The best order of 8 unequal ions on a ring

8 classical particles move on a circle of radius 1: 5 of kind A (charge q = 1) and 3 of kind B (charge q = 2). A pair at chord distance r adds qq′/r. Find the order in the ground state, and enclose its energy E₀.

Bounds, including the cost of other orders, are rounded outwards (lower ones down, upper ones up), and the closest rival's energy down and its slack up. Percentages come from the printed bounds.

Clusters first. Each pair is best off diametrically opposite, which gives AA 10 × 0.5, AB 15 × 1, BB 3 × 2. So E₀ ≥ 26. The sum of a triple's three such pair energies has the minimum (certified as below) AAA 1.7321 (×10), AAB 2.8592 (×30), ABB 4.5691 (×15), BBB 6.9282 (×1). Each pair lies in 6 triples, and dividing the total by 6 gives E₀ ≥ 29.76. The 70 clusters of 4, divided by 15, give 32.72. The 56 clusters of 5, divided by 20, give 35.20.

In a fixed cyclic order a pair's angle θ stays between 0 and 2π, and with r = 2 sin(θ/2) its energy has a second derivative of at least (1/8)qq′. Under shifts δ with Σqδ = 0, the pairs' Taylor terms ½ × (1/8)qq′(δ − δ′)² add up to (11/16)Σqδ², as Σq = 11. So trial angles with net torques G (per radian) bound their whole order by E ≥ E_trial − Σ (4/11)G²/q. Take AABAABAB at 0, 37.1, 84.5, 131.8, 169, 216.4, 264.5, 312.5 degrees. For each later particle, a row gives the distance, the pair energy and the torque on that particle, each calculated from the angles.
A₁ | 0.636, 1.571674, 2.3418 | 1.345, 1.487283, 0.8187 | 1.826, 0.547745, 0.1225 | 1.991, 0.502313, 0.0242 | 1.9, 1.052663, −0.173 | 1.48, 0.675477, −0.3068 | 0.805, 2.48295, −2.8215
A₂ | 0.804, 2.487885, 2.8338 | 1.471, 0.679804, 0.3131 | 1.826, 0.547531, 0.1222 | 2, 1.000019, 0.0031 | 1.831, 0.546053, −0.1199 | 1.346, 1.485856, −0.8165
B₃ | 0.802, 2.492842, 2.8462 | 1.345, 1.487283, 0.8187 | 1.826, 2.190124, 0.4887 | 2, 1, 0 | 1.827, 2.189273, −0.4874
A₄ | 0.638, 1.567598, 2.329 | 1.346, 1.485856, 0.8165 | 1.832, 0.545844, 0.1195 | 2, 1.000019, −0.0031
A₅ | 0.804, 2.487885, 2.8338 | 1.48, 0.675477, 0.3068 | 1.899, 1.052965, 0.1736
B₆ | 0.815, 2.453785, 2.7492 | 1.487, 2.689153, 1.2085
A₇ | 0.813, 2.458593, 2.761
particle | G | slack
A₁ | −0.0059 | 1.3×10⁻⁵
A₂ | 0.006 | 1.3×10⁻⁵
B₃ | −0.0137 | 3.4×10⁻⁵
A₄ | 0.0199 | 0.00014
A₅ | −0.0201 | 0.00015
B₆ | 0.0114 | 2.4×10⁻⁵
A₇ | −0.0122 | 5.4×10⁻⁵
B₈ | 0.0146 | 3.9×10⁻⁵
The rows' pair energies sum to 8.320105 + 6.747148 + 9.359522 + 4.599317 + 4.216327 + 5.142938 + 2.458593. The minimum for AABAABAB is therefore in [40.84348, 40.84396].

trial for AABAABAB | lower | upper | gap/E₀
equal spacing | 38.5 | 41.1 | 6.4%
equilibrium rounded to 5° | 40.09 | 40.91 | 2.0%
equilibrium rounded to 1° | 40.819 | 40.847 | 0.069%
equilibrium rounded to 0.1° | 40.84348 | 40.84396 | 0.0012%
Measured from the final upper bound, the cluster bounds leave 36%, 27%, 20% and 14%.

The closest rival, AAABABAB, taken at 0, 36.6, 73.1, 120.3, 168.4, 216.6, 264.7, 312.8, has the torques 0.011, −0.016, 0.003, 0.016, −0.001, −0.015, 0.013, −0.011, so it can't go below its energy less its slack, 40.85223 − 0.00032 = 40.85191. Certifying all 5 orders (up to rotation and reflection) at their equilibria, in interval arithmetic, took 0.01 s.
rank | order | spacings, each to the nearest degree | E, at least
1 | AABAABAB | 37, 47, 47, 37, 47, 48, 48, 47 | 40.843922
2 | AAABABAB | 37, 37, 47, 48, 48, 48, 48, 47 | 40.85221
3 | AAABAABB | 37, 37, 47, 47, 37, 48, 60, 48 | 40.8811
4 | AAAABABB | 36, 36, 36, 47, 48, 48, 60, 47 | 40.8938
5 | AAAAABBB | 36, 36, 36, 36, 47, 60, 60, 47 | 40.9398
The first equilibrium's energy is at most 40.843923. So 40.843922 ≤ E₀ ≤ 40.843923, and the ground state is AABAABAB. Any inequivalent order costs at least 0.0082 more, about 0.020% of E₀.